Jaynes–Cummings–Hubbard model on the kagome lattice at filling 1/2

Each site of the infinite kagome lattice (corner-sharing triangles) holds any number of photons a, and one two-level atom with lowering operator σ, so that n = a†a + σ†σ counts excitations. A site has 4 neighbours.
H = −Σ_⟨ij⟩ K_ij + Σ u_i, with K_ij = a_i†a_j + h.c. and u = −30(a†σ + σ†a).
Bound e, the lowest energy per site at mean density ⟨n⟩ = 1/2.

Bounds and percentage ranges are rounded outwards (lower ends down, upper ends up), and the tail's coefficients down. Gaps and other percentages come from the printed numbers.

Anderson's bound writes H as a sum of overlapping cluster Hamiltonians h, each at least its lowest level. A chemical potential handles the density: replacing u by v = u + 30n shifts e by 15. Each h conserves N = Σ n, so small N can be diagonalized (levels at or near the minimum are rounded down, to certified floors). For the tail of large N, h is bounded by a sum of one-site floors, since ±K_ij ≤ n_i + n_j, and a tangent to the lower polariton, −30√n, gives u ≥ −67/4 − (900/67)n.
A bond has h = −K₁₂ + ¼(v₁ + v₂). On |σ, σ⟩, |a, σ⟩, |a, a⟩, |aσ, 0⟩, |a², 0⟩ (symmetrized) it is [15, −(15/2)√2, 0, 0, 0; −(15/2)√2, 15, −(15/2)√2, −1, 0; 0, −(15/2)√2, 15, 0, −2; 0, −1, 0, 15, −(15/2)√2; 0, 0, −2, −(15/2)√2, 15]. For N = 0…2 the lowest levels are 0, −0.5167, −0.316. For whole n the floor is (421/134)n − 4.1875 ≥ 3n − 4.1875 on each end, so h ≥ 3N − 8.375, which is at least 0.625 from N = 3 on. So e ≥ −15 + 2 × (−0.5167) ≥ −16.034.

For the star of bonds around a site, let h be 0.5u + 15.3n at the centre, plus the mean of 0.5u + 15.2n − 2K over its 4 neighbours. For N = 0…6 the lowest levels are 0, −0.358, −0.48, −0.482, −0.359, 0.071, 1.872, and none is below 3.817 from there to N = 10. For whole n the floor is 6.5835n − 8.375 ≥ 1.6n − 8.375 on the centre and (543/335)n − 2.09375 ≥ 1.6n − 2.09375 on each of 4 tips, so h ≥ 1.6N − 16.75, which is at least 0.85 from N = 11 on. The stars add up to H with u replaced by u + 30.5n, so e ≥ −15.25 − 0.482 ≥ −15.732.

Trial states bound e from above. The best Gutzwiller product of one-site states that was found has probabilities P(0), P(1), … ≈ 0.506, 0.488, 0.006, <0.001, … with |⟨a⟩| = 0.42 and |⟨σ⟩| = 0.37. From its unrounded amplitudes, on-site energy −14.8866 and hopping −0.7167 give e ≤ −15.603. Products of clusters of 2 sites, holding 1/4 of the bonds, give −15.613. Those of 3 sites, holding 1/2 of the bonds, give −15.628.

In the table, a cluster's bonds first have equal weights within a class, each with its share of its ends. Then each u, n and bond gets its own weight. The chemical potential is optimized for every entry. Sectors up to the listed N are certified one by one, on symmetric states, which hold the lowest level by Perron–Frobenius. A double star is a bond and every bond that touches it. A star's rim is the bonds among its tips. 'With all neighbours' adds every adjacent site, and all bonds among them. An asterisk means that the tail's floor is reached, so a higher N could do better. Gaps from the reweighted bounds to −15.628 are relative to T = 0.737, the size of the hopping energy in the cluster product.
clusters | sites | N ≤ | states in the largest sector | e ≥ (equal) | e ≥ (reweighted) | gap | seconds
bonds | 2 | 18 | 37 | −16.034 | −16.034 | 55% | 0.08
pairs of adjacent bonds | 3 | 5 | 56 | −15.807 | −15.807 | 24% | 0.2
triangles | 3 | 5 | 22 | −15.785 | −15.785 | 21% | 0.04
stars | 5 | 9 | 690 | −15.731 | −15.731 | 14% | 0.6
stars with their rims | 5 | 8 | 943 | −15.741 | −15.729* | 14% | 0.5
double stars | 7 | 12 | 94011 | −17.737* | −15.713* | 12% | 33
bonds with all neighbours | 7 | 12 | 94011 | −15.726 | −15.711* | 11% | 26

For the bonds with all neighbours, leaving the weights of n, of u or of the bonds unoptimized gives −15.716, −15.716 or −15.726. With all weights free, also making equivalent sites agree on every P(n) up to n = 4 gives −15.709. Thus −15.709 ≤ e ≤ −15.628, and the Gutzwiller bound is too high by 3.3% to 15% of T.

With the hopping scaled by s, using reweighted stars with their rims:
s | e ≥ | Gutzwiller e ≤
1/4 | −15.161 | −15.130
1/2 | −15.337 | −15.274
3/4 | −15.526 | −15.431
5/4 | −15.945 | −15.790
3/2 | −16.173 | −15.992
2 | −16.660 | −16.439
As e is concave in s, the true hopping energy at s = 1 is at least (−16.66 + 15.628)/1 = −1.032 and at most (−15.628 + 15.161)/0.75 < −0.622.